Quantum Max Cut on a bipartite graph with 13 vertices and 18 edges

On 13 qubits, hᵢⱼ = (1 − SWAPᵢⱼ)/2 projects on a singlet. Bound the top eigenvalue λ of Σ hᵢⱼ over the 18 edges 1–2, 1–6, 2–3, 2–9, 2–13, 3–4, 4–5, 5–6, 5–12, 6–7, 6–11, 7–8, 8–9, 9–10, 10–11, 10–13, 11–12, 12–13.

Bounds are rounded outwards (lower ones down, upper ones up). Percentages come from the printed bounds, and the share of λ that the matching achieves is rounded down.

Any state's score bounds λ from below. A maximum cut, {1,3,5,7,9,11,13} | {2,4,6,8,10,12}, takes every edge, and scores 18/2 as a product state. Singlets on the matching 2–13, 3–4, 5–12, 6–11, 7–8, 9–10 leave 1/4 on the other edges, and score 6 + 12/4 = 9.

From above, a star of d edges has Σh ≤ (d+1)/2, so the positive parts of 2⟨h⟩ − 1 form a fractional matching. Its dual, yᵢ + yⱼ ≥ 1 with y = 1 on {2,4,6,8,10,12} (0 elsewhere), gives λ ≤ (18 + 6)/2 = 12.

Squares of Hermitian operators are nonnegative, and expand by h² = h and {hᵢⱼ, hᵢₖ} = (hᵢⱼ + hᵢₖ − hⱼₖ)/2. Images are under (2 6)(3 7)(4 8)(5 9)(10 12)(11 13).
  (5 − 2(h₁,₂ + h₂,₃ + h₂,₉ + h₂,₁₃))² = 25 − 10(h₁,₂ + h₂,₃ + h₂,₉ + h₂,₁₃) − 2(h₁,₃ + h₁,₉ + h₁,₁₃ + h₃,₉ + h₃,₁₃ + h₉,₁₃), weight 3, 2 images
  (3 − 2(h₃,₄ + h₄,₅))² = 9 − 6(h₃,₄ + h₄,₅) − 2h₃,₅, weight 5, 2 images
  (2 − (h₅,₁₂ + h₁₁,₁₂ + h₁₂,₁₃))² = 4 − 2(h₅,₁₂ + h₁₁,₁₂ + h₁₂,₁₃) − 0.5(h₅,₁₁ + h₅,₁₃ + h₁₁,₁₃), weight 15, 2 images
The weighted sum is ≥ 0, with constant 2×3×25 + 2×5×9 + 2×15×4 = 360. Dropping non-edges, each coefficient of −h should reach 30:
  1–2, 1–6: 3×10 = 30
  2–3, 6–7: 3×10 = 30
  2–9, 5–6: 3×10 = 30
  2–13, 6–11: 3×10 = 30
  3–4, 7–8: 5×6 = 30
  4–5, 8–9: 5×6 = 30
  5–12, 9–10: 15×2 = 30
  10–11, 12–13: 15×2 = 30
  10–13, 11–12: 15×2 = 30
So λ ≤ 360/30 = 12.

Diagonalization certifies 11.4200 ≤ λ ≤ 11.4201. Measured from the lower end, the stars are 5.1% off and these squares 5.1%. At level k of a hierarchy, a semidefinite program finds the best sum of squares of degree-k polynomials in Paulis or swaps:
  Pauli level 1 (42 moments): λ ≤ 18.0001, 58% off
  swap level 1 (1137 moments, 0.5 s): λ ≤ 11.5820, 1.4% off
  Pauli level 2 (1137 moments, 1 s): λ ≤ 11.4978, 0.68% off

Uncertified ⟨h⟩ at swap level 1 (in brackets, the top eigenstate), for one edge of each symmetry class: 0.64 (0.64) on 1–2, 0.59 (0.57) on 2–3, 0.58 (0.58) on 2–9, 0.59 (0.58) on 2–13, 0.78 (0.79) on 3–4, 0.66 (0.63) on 4–5, 0.63 (0.62) on 5–12, 0.65 (0.64) on 10–11, 0.66 (0.66) on 10–13.

By the printed squares alone, the matching achieves 9/12 ≥ 75.0% of λ.